A local average in the two-species Widom–Rowlinson gas on the diamond lattice

The infinite diamond lattice has sites A and B in each cell (x,y,z). The bonds are A–B, A–B(−1,0,0), A–B(0,−1,0), A–B(0,0,−1) and their translates, where a bare letter means cell 0. Each site is empty (0, with n = 0) or holds a particle a or b (n = 1). cᵢⱼ is 1 for two particles of different species and otherwise 0. The Boltzmann weight has a factor (1 − cᵢⱼ) for each bond and (1/4)^nᵢ for each site. Bound ⟨nᵢ⟩ on site B, averaged over the lattice's symmetries, in any periodic Gibbs state.

Bounds are rounded outwards (lower ones down, upper ones up), and the gaps between them come from the printed numbers.

Averaging over lattice symmetries and permuting the species keeps a state Gibbs. In a Gibbs state any finite set of free sites has Boltzmann probabilities given its boundary (the Dobrushin–Lanford–Ruelle equations), but the boundary's distribution is unknown. So any quantity's average lies between its least and greatest conditional mean, and terms that average to zero by symmetry may be added to it first. The tables give these conditional means, with one boundary state for each distinct row of means, and in each ⟨X⟩ is the wanted average. Boundary states that break an exclusion, or leave the free sites no allowed state, cannot occur and are left out.

Let site 0 = A be free, with the boundary 1 = B, 2 = B(−1,0,0), 3 = B(0,−1,0), 4 = B(0,0,−1). Take X = n₀ and Y = (n₁ + n₂ + n₃ + n₄)/4. By symmetry ⟨X⟩ = ⟨Y⟩.
boundary | odds 0:a:b | X | Y | X − (2/5)(X − Y) | X − (2/17)(X − Y)
0000 | 4:1:1 | 1/3 | 0 | 1/5 | 5/17
000a | 4:1:0 | 1/5 | 1/4 | 0.220 | 0.206
00aa | 4:1:0 | 1/5 | 1/2 | 0.320 | 0.235
00ab | 1:0:0 | 0 | 1/2 | 1/5 | 0.059
0aaa | 4:1:0 | 1/5 | 3/4 | 0.420 | 0.265
0aab | 1:0:0 | 0 | 3/4 | 0.300 | 0.088
aaaa | 4:1:0 | 1/5 | 1 | 0.520 | 5/17
aaab | 1:0:0 | 0 | 1 | 0.400 | 0.118
X − (2/5)(X − Y) is least at 0000 and 00ab, so ⟨X⟩ ≥ 1/5. X − (2/17)(X − Y) is greatest at 0000 and aaaa, so ⟨X⟩ ≤ 5/17.

Let sites 0 = B(−1,0,0) and 1 = A be free, with the boundary 2 = A(−1,0,0), 3 = A(−1,1,0), 4 = A(−1,0,1), 5 = B, 6 = B(0,−1,0), 7 = B(0,0,−1). Take X = (n₀ + n₁)/2, Y = (n₂ + n₃ + n₄ + n₅ + n₆ + n₇)/6, V = (n₀n₅ + n₀n₆ + n₀n₇ + n₁n₂ + n₁n₃ + n₁n₄)/6 and W = (n₂n₃ + n₂n₄ + n₃n₄ + n₅n₆ + n₅n₇ + n₆n₇)/6. By symmetry ⟨X⟩ = ⟨Y⟩ and ⟨V⟩ = ⟨W⟩.
boundary | odds 00:0a:0b:a0:aa:b0:bb | X | Y | V | W | X − (19/67)(X − Y) − (4/63)(V − W) | X − (5/28)(X − Y) + (6/23)(V − W)
000000 | 16:4:4:4:1:4:1 | 5/17 | 0 | 0 | 0 | 0.211 | 115/476
00000a | 16:4:0:4:1:4:0 | 7/29 | 1/6 | 3/58 | 0 | 0.217 | 0.2415
0000aa | 16:4:0:4:1:4:0 | 7/29 | 1/3 | 3/29 | 1/6 | 0.271 | 0.241
0000ab | 4:0:0:1:0:1:0 | 1/6 | 1/3 | 1/9 | 1/6 | 0.217 | 0.182
000aaa | 16:4:0:4:1:4:0 | 7/29 | 1/2 | 9/58 | 1/2 | 0.337 | 0.198
000aab | 4:0:0:1:0:1:0 | 1/6 | 1/2 | 1/6 | 1/2 | 0.282 | 0.139
00a00a | 16:4:0:4:1:0:0 | 1/5 | 1/3 | 1/15 | 0 | 0.234 | 0.241
00a00b | 4:0:1:1:0:0:0 | 1/6 | 1/3 | 1/18 | 0 | 0.2104 | 0.211
00a0aa | 16:4:0:4:1:0:0 | 1/5 | 1/2 | 1/10 | 1/6 | 0.289 | 0.236
00a0ab | 4:0:0:1:0:0:0 | 1/10 | 1/2 | 1/15 | 1/6 | 0.220 | 0.145
00a0bb | 4:0:1:1:0:0:0 | 1/6 | 1/2 | 1/12 | 1/6 | 0.266 | 0.204
00aaaa | 16:4:0:4:1:0:0 | 1/5 | 2/3 | 2/15 | 1/2 | 0.356 | 0.188
00aaab | 4:0:0:1:0:0:0 | 1/10 | 2/3 | 1/10 | 1/2 | 0.286 | 0.097
00abbb | 4:0:1:1:0:0:0 | 1/6 | 2/3 | 1/9 | 1/2 | 0.333 | 0.155
0aa0aa | 16:4:0:4:1:0:0 | 1/5 | 2/3 | 2/15 | 1/3 | 0.345 | 0.231
0aa0ab | 4:0:0:1:0:0:0 | 1/10 | 2/3 | 1/15 | 1/3 | 0.278 | 0.132
0aa0bb | 4:0:1:1:0:0:0 | 1/6 | 2/3 | 1/9 | 1/3 | 0.323 | 0.198
0aaaaa | 16:4:0:4:1:0:0 | 1/5 | 5/6 | 1/6 | 2/3 | 0.411 | 0.183
0aaaab | 4:0:0:1:0:0:0 | 1/10 | 5/6 | 1/10 | 2/3 | 0.344 | 0.083
0aabbb | 4:0:1:1:0:0:0 | 1/6 | 5/6 | 5/36 | 2/3 | 0.389 | 0.148
0ab0ab | 1:0:0:0:0:0:0 | 0 | 2/3 | 0 | 1/3 | 0.2102 | 0.032
0abaaa | 4:1:0:0:0:0:0 | 1/10 | 5/6 | 1/15 | 2/3 | 0.346 | 0.074
0abaab | 1:0:0:0:0:0:0 | 0 | 5/6 | 0 | 2/3 | 0.279 | −0.025
aaaaaa | 16:4:0:4:1:0:0 | 1/5 | 1 | 1/5 | 1 | 0.478 | 0.134
aaaaab | 4:0:0:1:0:0:0 | 1/10 | 1 | 1/10 | 1 | 0.412 | 0.026
aaabbb | 4:0:1:1:0:0:0 | 1/6 | 1 | 1/6 | 1 | 0.456 | 0.098
aabaab | 1:0:0:0:0:0:0 | 0 | 1 | 0 | 1 | 0.347 | −0.082
X − (19/67)(X − Y) − (4/63)(V − W) is least at 0ab0ab, so ⟨X⟩ ≥ 0.2102. X − (5/28)(X − Y) + (6/23)(V − W) is greatest at 000000, so ⟨X⟩ ≤ 115/476.

Using every such identity gives a linear program for the boundary states' probabilities. Each row below adds one set of free sites, which replaces any that it contains. Gaps are relative to |⟨nᵢ⟩|, which is 0.229 at the last row's midpoint.
region added | unknowns | ⟨nᵢ⟩ ≥ | ⟨nᵢ⟩ ≤ | gap | time
each single site | 9 | 0.200 | 0.295 | 41% | 0.01 s
B(−1,0,0), A | 52 | 0.210 | 0.240 | 13% | 0.02 s
B(0,−1,0), A(1,−1,0), A | 908 | 0.2242 | 0.2331 | 3.9% | 1 s

In row 2, the range is [0.000, 0.295] from one region and its own symmetries alone, [0.204, 0.269] with identities between single sites and [0.210, 0.240] with those between pairs. The largest shifts, in total variation, that each neighbour alone can cause in a site's distribution sum to as much as 4×1/5 = 0.800, so Dobrushin's criterion proves the Gibbs state unique. With the weight (1/4)^(nᵢ) changed to w^(nᵢ), row 2 gives [0.127, 0.132] at w = 1/10, [0.172, 0.186] at w = 1/6, [0.253, 0.315] at w = 2/5 and [0.287, 0.394] at w = 3/5.